Temple and Schur bounds for Fe₃Mn as a butterfly

Sites 1, 2, 3 are Fe³⁺ (s = 5/2); site 4 is Mn³⁺ (s = 2). H = Σ J Sᵢ·Sⱼ over 5 bonds (model values, cm⁻¹):
J = 40 on 1–3, 2–3
J = 34 on 1–2
J = 22 on 1–4
J = 20 on 2–4
Bound E(S), the lowest energy of total spin S, and find the ground state's spin.

Bounds are rounded outwards (lower ones down, upper ones up), and the squared elements w and the terms of Schur's sum are rounded up. Errors and differences come from the printed numbers.

With S(…) summing spins, H is H₀ = 34 S₁·S₂ + 40 S(1,2)·S₃ + 20 S(1,2,3)·S₄ plus V = 2 S₁·S₄ − 20 S₃·S₄. If S(1,2) and S(1,2,3) have spins a and b, H₀ has Kambe's levels ε = −3 a(a+1) + 10 b(b+1) + 10 S(S+1) − 532.5. Piece by piece,
  2 S₁·S₄ ≥ −2×2×(5/2 + 1) = −14
  −20 S₃·S₄ ≥ −20×(5/2)×2 = −100
So V ≥ −14 − 100 = −114.

By Weyl, a sector's nth level is at least its nth ε − 114; ρ is this bound for n = 2. Its first Kambe state has ⟨H⟩ = η ≥ E, where each bond of V adds J × projection factors × the dot product of the groups it joins. V's squared elements w to other states follow from 6j symbols, and only nonzero ones are listed. Temple gives E ≥ η − Σw/(ρ − η) if η < ρ. The Schur complement gives E ≥ L if L < ρ and Σ w/(ε − 114 − L) ≤ η − L.

S = 1/2, 10 multiplets: (a, b) = (4, 3/2) at ε = −547.5, (5, 5/2) at −527.5, (3, 3/2) at −523.5, (2, 3/2) at −505.5, …
  η = −547.5 + 2×(−9/2) − 20×(−1)×(−9/2) = −646.5, and ρ = −641.5.
  To (5, 5/2) at −527.5: w = 2²×11/18 < 2.445
  To (3, 3/2) at −523.5: w = 2²×27/7 < 15.43
  To (4, 5/2) at −497.5: w = (2 + 2×20)²×1/2 = 882
  To (3, 5/2) at −473.5: w = 2²×2/63 < 0.127
  Temple: E ≥ −646.5 − 900.002/5 ≥ −826.51, worse than Weyl's −661.5.
  Schur: L = −664 works, as 2.445/22.5 + 15.43/26.5 + 882/52.5 + 0.127/76.5 ≤ 0.109 + 0.583 + 16.8 + 0.002 = 17.494 ≤ 17.5. Weyl's −661.5 is better.

S = 3/2, 17 multiplets: (a, b) = (3, 1/2) at ε = −523.5, (4, 3/2) at −517.5, (2, 1/2) at −505.5, (5, 5/2) at −497.5, …
  η = −523.5 + 2×(4/3)×(−3/2) − 20×(−5/3)×(−3/2) = −577.5, and ρ = −631.5.
  To (4, 3/2) at −517.5: w = 2²×30/7 < 17.15
  To (2, 1/2) at −505.5: w = 2²×27/4 = 27
  To (3, 3/2) at −493.5: w = (2 + 2×20)²×5/2 = 4410
  To (2, 3/2) at −475.5: w = 2²×27/28 < 3.858
  Temple fails, as η ≥ ρ.
  Schur: L = −661.09 works, as 17.15/29.59 + 27/41.59 + 4410/53.59 + 3.858/71.59 ≤ 0.58 + 0.65 + 82.292 + 0.054 = 83.576 ≤ 83.59. Weyl's −637.5 is better.

S = 5/2, 21 multiplets: (a, b) = (3, 1/2) at ε = −473.5, (4, 3/2) at −467.5, (2, 1/2) at −455.5, (5, 5/2) at −447.5, …
  η = −473.5 + 2×(4/3) − 20×(−5/3) = −437.5, and ρ = −581.5.
  To (4, 3/2) at −467.5: w = 2²×20/3 < 26.67
  To (2, 1/2) at −455.5: w = 2²×3 = 12
  To (3, 3/2) at −443.5: w = (2 + 2×20)²×35/9 = 6860
  To (2, 3/2) at −425.5: w = 2²×3/2 = 6
  Temple fails, as η ≥ ρ.
  Schur: L = −600.18 works, as 26.67/18.68 + 12/30.68 + 6860/42.68 + 6/60.68 ≤ 1.428 + 0.392 + 160.732 + 0.099 = 162.651 ≤ 162.68. Weyl's −587.5 is better.

Diagonalization certifies −653.5790 ≤ E(1/2) ≤ −653.5789. Errors from that upper end, relative to η − E ≈ −646.5 + 653.5789 = 7.0789, with Schur and Ritz keeping the lowest Kambe states exactly:
  Weyl: ≥ −661.5 (112%)
  Temple: ≥ −826.51 (2443%)
  1 state: ≥ −664 (147%), ≤ −646.5 (100%)
  2 states: ≥ −663.92 (146%), ≤ −646.83 (95.3%)
  3 states: ≥ −663.53 (141%), ≤ −646.95 (94%)
  5 states: ≥ −653.631 (0.74%), ≤ −653.559 (0.28%)
  9 states: ≥ −653.5790 (<0.01%), ≤ −653.5789 (<0.01%)
Second-order perturbation theory, −646.5 − 2.445/20 − 15.43/24 − 882/50 − 0.127/74 ≈ −664.91, is too low by 160% of η − E.

For other spins Weyl gives E(7/2) ≥ −511.5 from (4, 3/2), E(9/2) ≥ −401.5 from (5, 5/2), E(11/2) ≥ −221.5 from (5, 7/2), and no less for the rest. So S = 1/2 is lowest, by between −637.5 + 653.5789 = 16.0789 and −577.5 + 653.579 = 76.079 cm⁻¹.